Stability against breakup of charges (+5, −2, −2, −1) of masses (∞, 5, 1.5, 1)

Four point charges move in continuous three-dimensional space, with H = Σ pᵢ²/2mᵢ + Σᵢ<ⱼ qᵢqⱼ/rᵢⱼ and ħ = 1. Particles 1 to 4 have charges +5, −2, −2, −1 and masses ∞, 5, 1.5, 1. E is the bottom of the spectrum. Labels such as 12 name groups of particles. Is there a bound state, and by how much?

All bounds are rounded outwards (lower ones down, upper ones up). Percentages come from the printed numbers and, except the first trial function's, are rounded down.

By the HVZ theorem the continuum starts at the lowest breakup into two fragments. A trial energy proves binding only against lower bounds on those. A fragment with no attraction counts as 0, and a pair with attraction −g/r and ν = 1/mᵢ + 1/mⱼ has −g²/(2ν). Triples are bounded below by a verified local energy (Barta) or by their pairs. Upper bounds come from Gaussians or from their own breakups. Rounded outwards:
12: g = 10, ν = 0.2, energy −250
13: g = 10, ν = 2/3, energy −75
14: g = 5, ν = 1, energy −12.5
123: [−279.714, −279.188], at least 11% below its pair 12
124: [−255.005, −254.544], at least 1.8% below its pair 12
134: [−80.066, −79.913], at least 6.5% below its pair 13

The breakups are:
fragments | their charges | energy
123 + 4 | +1, −1 | [−279.714, −279.188]
124 + 3 | +2, −2 | [−255.005, −254.544]
12 + 34 | +3, −3 | −250
134 + 2 | +2, −2 | [−80.066, −79.913]
13 + 24 | +3, −3 | −75
14 + 23 | +4, −4 | −12.5
234 + 1 | −5, +5 | 0
The lowest is 123 + 4. If the lowest breakup has oppositely charged fragments, their 1/r tail binds them. Here every breakup is of that type. So the system is bound whatever a trial function gives.

A first trial function is exp(−Σ aᵢⱼrᵢⱼ²), with a₁₂ = 700, a₁₃ = 24, a₁₄ = 0.30 and the rest zero. Its kinetic energy is (3/2)Σaν ≈ (3/2)(700 × 0.2 + 24 × 2/3 + 0.30 × 1) ≈ 234.5. Each ⟨1/r⟩ is √(8/(πΩ)), where Ω is the pair's resistance in a network of conductances aᵢⱼ: Ω₁₂ = 0.001429, Ω₁₃ = 0.04167, Ω₁₄ = 3.333, Ω₂₃ = 0.04310, Ω₂₄ = 3.335, Ω₃₄ = 3.375. The potential energy is −10 × 42.21 − 10 × 7.817 − 5 × 0.8741 + 4 × 7.687 + 2 × 0.8738 + 2 × 0.8686 ≈ −470.4. The total, about −235.9, is 16% short of −279.714.

Sums of such Gaussians, with every aᵢⱼ locally optimized as a random search adds terms, under a growing cap on their widths, give in ball arithmetic the upper bounds U. Margins are relative, and rounded down.
Gaussians | U | margin below −279.714 | below −279.188 (no proof) | seconds
1 | −236.1 | −15.6% | −15.5% | 0.02
3 | −270.2 | −3.41% | −3.22% | 0.1
8 | −278.7 | −0.363% | −0.175% | 0.3
20 | −279.576 | −0.0494% | 0.138% | 0.8
60 | −279.733 | 0.00679% | 0.195% | 2.0
200 | −279.752 | 0.0135% | 0.202% | 9.2

U first passes −279.714 with 60 Gaussians. The system is bound, by at least 0.0380. A separate splitting of H into triples gives E ≥ −280.53, so the binding energy is at most 1.35.

In the last trial state (⟨1/r⟩ is rounded so as to raise the energy, and ⟨r⟩ is uncertified):
pairs | qᵢqⱼ | ⟨1/r⟩ | ⟨r⟩ | ⟨r⟩ of the pair alone
12 | −10 | 49.589 | 0.0304 | 0.0300
13 | −10 | 9.8975 | 0.155 | 0.100
14 | −5 | 1.1696 | 1.34 | 0.300
23 | +4 | 9.1601 | 0.160 | –
24 | +2 | 1.1671 | 1.34 | –
34 | +2 | 1.1211 | 1.35 | –